A donor with mass ratio 2 in a magnetic field of 1.5, odd in z: a lower bound from the local energy, built term by term

An electron moves at distance r from a charge 1 fixed at the origin, and at distance ρ from the z axis. Its mass is 2 along z and 1 across, so throughout, the z terms of ∇² and of products of gradients are divided by 2. A magnetic field of strength 1.5 is parallel to z. In the symmetric gauge, and with spin left out, it adds 1.5²/8 times the squared distance from the axis. E is the lowest level with angular momentum 0 about the z axis that is odd in z. In the crystal's effective atomic units
  H = −∇²/2 + V, with V = 9ρ²/32 − 1/r.
A large variational calculation gives E ≈ 0.338871 (computed), and the continuum for this symmetry starts at 0.75. The task is to prove a lower bound without a basis set.

The configurations are 0 ≤ ρ ≤ r. The lowest state is unique and has no nodes beyond those that its symmetry forces, so it is χ times a function of r and ρ, where χ = z. As ∇²χ = 0, ∇²(χf) = χΔf, where Δf = ∇²f + 2∇χ·∇f/χ. Then
  |∇r|² = 1/2 + ρ²/(2r²), |∇ρ|² = 1, ∇r·∇ρ = ρ/r, Δr = 3/r − ρ²/(2r³), Δρ = 1/ρ.

The local energy of φ = χ exp(−S) is
  W = Hφ/φ = V + ΔS/2 − |∇S|²/2.
For any state ψ of this form, integration by parts gives ⟨ψ|H − W|ψ⟩ = ∫|∇ψ − ψ∇φ/φ|²/2 ≥ 0, so E ≥ inf W (Barta's inequality). Here S must be finite inside the region. It may have cusps, but no kink across a surface, which would add a delta function to W. W is concave in the coefficients of S, so optimizing them is a convex problem with one constraint for each configuration, and only a few constraints are active. Adding a multiple of f to S changes W at the rate Δf/2 − ∇S·∇f. It can raise the best bound by at most its coefficient times the sum of these rates, weighted by the active constraints' Lagrange multipliers. Limits are for ε → 0⁺. Where W diverges, the constraint is that its leading coefficient is not negative, and the rates are those of that coefficient. The rates use the printed coefficients. Multipliers and optimized values are only computed. The multipliers add up to 1, apart from those where W diverges, and negligible ones are left out. “Proved” means that W ≥ the bound, with its denominators cleared, was verified rigorously for all configurations by Bernstein subdivision. Proved bounds are rounded down, and the gaps and their percentages come from the bounds and E as printed.

Start with S = αr, for which
  W = (3α − 2)/(2r) − αρ²/(4r³) − α²/4 − α²ρ²/(4r²) + 9ρ²/32.
With α = 0.9, E ≥ −0.21 is proved, which leaves a gap of 0.55 to the computed E.
At the optimum, the active constraints are:
  (1) r = 1/ε, ρ = 0 (far away, along the axis): W → −α²/4, multiplier 0.82
  (2) r = 0.46, ρ = 0.46 (perpendicular to the axis): multiplier 0.18
Constraint (2) lies on r = ρ, where
  W = (5α − 4)/(4ρ) − α²/2 + 9ρ²/32.

Each new term comes from a scan of simple ones, with constants sized from the variational wave function. Every candidate in turn is added, with all the coefficients roughly optimized, and one is picked by how much of the gap it closes, with a penalty for a long Δf. The other candidates shown are sampled afterwards, favouring those that gain, but leaving out any that beat it or nearly tie. Pairs of the candidates shown are tried too, though some may be skipped. A pair is kept only if it looks clearly better than those tried that include the term picked and have no tiny coefficient. The search also tries dropping a term that it added earlier, or changing any constant in it. These tries are reported only when they are adopted.

Round 1. About 60 candidates are tried for a term βf, including these:
  f = rρ²/(0.5 + r), Δf = 4r/(0.5 + r) + 7ρ²/(r(0.5 + r)) − ρ⁴/(2r³(0.5 + r)) − ρ⁴/(2r²(0.5 + r)²) − 8ρ²/(0.5 + r)² + rρ²/(0.5 + r)³ + ρ⁴/(r(0.5 + r)³).
  f = ρ²/(r(0.5 + r)), Δf = 4/(r(0.5 + r)) − 6ρ²/(r³(0.5 + r)) + 3ρ⁴/(2r⁵(0.5 + r)) − 6ρ²/(r²(0.5 + r)²) + 3ρ⁴/(2r⁴(0.5 + r)²) + ρ²/(r(0.5 + r)³) + ρ⁴/(r³(0.5 + r)³).
  f = rρ²/(2 + r), Δf = 4r/(2 + r) + 7ρ²/(r(2 + r)) − ρ⁴/(2r³(2 + r)) − ρ⁴/(2r²(2 + r)²) − 8ρ²/(2 + r)² + rρ²/(2 + r)³ + ρ⁴/(r(2 + r)³).
  f = ρ²/(r(2 + r)), Δf = 4/(r(2 + r)) − 6ρ²/(r³(2 + r)) + 3ρ⁴/(2r⁵(2 + r)) − 6ρ²/(r²(2 + r)²) + 3ρ⁴/(2r⁴(2 + r)²) + ρ²/(r(2 + r)³) + ρ⁴/(r³(2 + r)³).
With all the coefficients optimized again:
  f | rates at (1), (2) | weighted sum | best β | bound
  rρ²/(0.5 + r) | 2, 1.1 | 1.8 | 0.15 | 0.06
  ρ²/(r(0.5 + r)) | 0, −3.0 | −0.54 | −0.045 | −0.15
  rρ²/(2 + r) | 2, 0.62 | 1.8 | 0.37 | 0.14
  ρ²/(r(2 + r)) | 0, −0.86 | −0.15 | −0.18 | −0.15
Keep rρ²/(2 + r), so that S = αr + βrρ²/(2 + r).
With β = 0.36 and α = 0.9, E ≥ 0.12 is proved, which leaves a gap of 0.22.
At the optimum, the active constraints are:
  (1) r = 0.97, ρ = 0.97 (perpendicular to the axis): multiplier 0.97
  (2) r = 3, ρ = 3 (perpendicular to the axis): multiplier 0.03

Round 2. About 60 candidates are tried for a term γf, including these:
  f = r/(3 + ρ²), Δf = 3/(r(3 + ρ²)) − ρ²/(2r³(3 + ρ²)) − 4r/(3 + ρ²)² − 4ρ²/(r(3 + ρ²)²) + 8rρ²/(3 + ρ²)³. It makes ε²W → −8γ²/2401 at r = 1/ε + 2, ρ = 2, so γ = 0.
  f = ρ³/r², Δf = 9ρ/r² − 15ρ³/r⁴ + 4ρ⁵/r⁶.
  f = ρ²/(r(5 + r)), Δf = 4/(r(5 + r)) − 6ρ²/(r³(5 + r)) + 3ρ⁴/(2r⁵(5 + r)) − 6ρ²/(r²(5 + r)²) + 3ρ⁴/(2r⁴(5 + r)²) + ρ²/(r(5 + r)³) + ρ⁴/(r³(5 + r)³).
  f = ln(1 + r² − ρ²), Δf = (3 + r² − ρ²)/(1 + r² − ρ²)².
  f = ρ³/(0.5 + r), Δf = 9ρ/(0.5 + r) − 9ρ³/(r(0.5 + r)²) + ρ⁵/(2r³(0.5 + r)²) + ρ⁵/(r²(0.5 + r)³) + ρ³/(0.5 + r)³.
With all the coefficients optimized again:
  f | rates at (1), (2) | weighted sum | best γ | bound
  ρ³/r² | −2.2, −2.8 | −2.2 | −0.094 | 0.291
  ρ²/(r(5 + r)) | −0.27, −0.23 | −0.27 | −0.50 | 0.256
  ln(1 + r² − ρ²) | 1.5, 1.5 | 1.5 | 0.13 | 0.301
  ρ³/(0.5 + r) | −0.40, −12 | −0.75 | −0.16 | 0.222
Keep ln(1 + r² − ρ²), so that S = αr + βrρ²/(2 + r) + γ ln(1 + r² − ρ²).
With γ = 0.14, β = 0.37 and α = 0.87, E ≥ 0.299 is proved, which leaves a gap of 0.040.
At the optimum, the active constraints are:
  (1) r = 1.8, ρ = 0 (along the axis): multiplier 0.56
  (2) r = 1.69, ρ = 1.42 (at 57° to the axis): multiplier 0.4
  (3) r = 0.48, ρ = 0.48 (perpendicular to the axis): multiplier 0.03
  (4) r = 5.1, ρ = 5 (at 79° to the axis): multiplier 0.01
Constraint (1) lies on ρ = 0, where
  W = (3α − 2)/(2r) + 3γ/(2(1 + r²)) − γr²/(1 + r²)² + 2βr/(2 + r) − (α + 2γr/(1 + r²))²/4.

Round 3. About 60 candidates are tried for a term δf, including these:
  f = ρ³/r².
  f = ρ⁶/r⁵, Δf = 36ρ⁴/r⁵ − 60ρ⁶/r⁷ + 35ρ⁸/(2r⁹).
  f = ρ⁴/(0.5 + r)³, Δf = 16ρ²/(0.5 + r)³ − 33ρ⁴/(r(0.5 + r)⁴) + 3ρ⁶/(2r³(0.5 + r)⁴) + 6ρ⁶/(r²(0.5 + r)⁵) + 6ρ⁴/(0.5 + r)⁵.
  f = ρ³/(0.5 + r)², Δf = 9ρ/(0.5 + r)² − 18ρ³/(r(0.5 + r)³) + ρ⁵/(r³(0.5 + r)³) + 3ρ⁵/(r²(0.5 + r)⁴) + 3ρ³/(0.5 + r)⁴.
With all the coefficients optimized again:
  f | rates at (1), (2), (3), (4) | weighted sum | best δ | bound
  ρ³/r² | 0, −1.1, −3.0, −4.1 | −0.57 | −0.020 | 0.307
  ρ⁶/r⁵ | 0, −0.68, −7.7, −4.5 | −0.55 | −0.0055 | 0.302
  ρ⁴/(0.5 + r)³ | 0, −0.47, 0.13, −3.9 | −0.22 | −0.019 | 0.304
  ρ³/(0.5 + r)² | 0, −0.69, 0.060, −3.9 | −0.31 | −0.028 | 0.306
Keep ρ³/r², so that S = αr + βrρ²/(2 + r) + γ ln(1 + r² − ρ²) + δρ³/r².
With δ = −0.02, γ = 0.11, β = 0.37 and α = 0.89, E ≥ 0.306 is proved, which leaves a gap of 0.033.
At the optimum, the active constraints are:
  (1) r = 1.47, ρ = 1.05 (at 46° to the axis): multiplier 0.68
  (2) r = 1.6, ρ = 0.6 (at 22° to the axis): multiplier 0.31
  (3) r = 4.6, ρ = 4.5 (at 78° to the axis): multiplier 0.01

Round 4. About 60 candidates are tried for a term ηf, including these:
  f = ρ²/(2 + r²), Δf = 4/(2 + r²) − 15ρ²/(2 + r²)² + 4r²ρ²/(2 + r²)³ + 4ρ⁴/(2 + r²)³.
  f = r²/(5 + r), Δf = 7/(5 + r) − 5r/(5 + r)² − 3ρ²/(2r(5 + r)²) + r²/(5 + r)³ + ρ²/(5 + r)³.
  f = ρ⁴/(2 + r)⁴, Δf = 16ρ²/(2 + r)⁴ − 44ρ⁴/(r(2 + r)⁵) + 2ρ⁶/(r³(2 + r)⁵) + 10ρ⁶/(r²(2 + r)⁶) + 10ρ⁴/(2 + r)⁶.
  f = r/(3 + ρ²). It makes ε²W → −8η²/2401 at r = 1/ε + 2, ρ = 2, so η = 0.
  f = ln(2 + r), Δf = 3/(r(2 + r)) − ρ²/(2r³(2 + r)) − 1/(2(2 + r)²) − ρ²/(2r²(2 + r)²).
  f = ρ⁶/r⁵.
One more from the sample is left out, because its weighted sum of rates is unreliable.
With all the coefficients optimized again:
  f | rates at (1), (2), (3) | weighted sum | best η | bound
  ρ²/(2 + r²) | −0.21, 0.23, −0.22 | −0.074 | −0.016 | 0.308
  r²/(5 + r) | 0.049, 0.17, −2.3 | 0.063 | 0.35 | 0.320
  ρ⁴/(2 + r)⁴ | 0.0086, 0.012, −0.24 | 0.0072 | no gain (meaning under about 1% of what is left to gain)
  ln(2 + r) | −0.046, 0.055, −0.50 | −0.019 | −0.78 | 0.319
  ρ⁶/r⁵ | 0.43, 0.16, −4.2 | 0.3 | no gain
Keep r²/(5 + r), so that S = αr + βrρ²/(2 + r) + γ ln(1 + r² − ρ²) + δρ³/r² + ηr²/(5 + r).
With η = 0.35, δ = −0.04, γ = 0.06, β = 0.344 and α = 0.802, E ≥ 0.319 is proved, which leaves a gap of 0.020.

In all, S = 0.802r + 0.344rρ²/(2 + r) + 0.06 ln(1 + r² − ρ²) − 0.04ρ³/r² + 0.35r²/(5 + r)
gives E ≥ 0.319. The gap is 3.6% of the first one, and 4.8% of the binding energy. Optimized, all the terms give 0.3197, and leaving out one that was added earlier would give:
  without rρ²/(2 + r): −0.09
  without ln(1 + r² − ρ²): 0.305
  without ρ³/r²: 0.303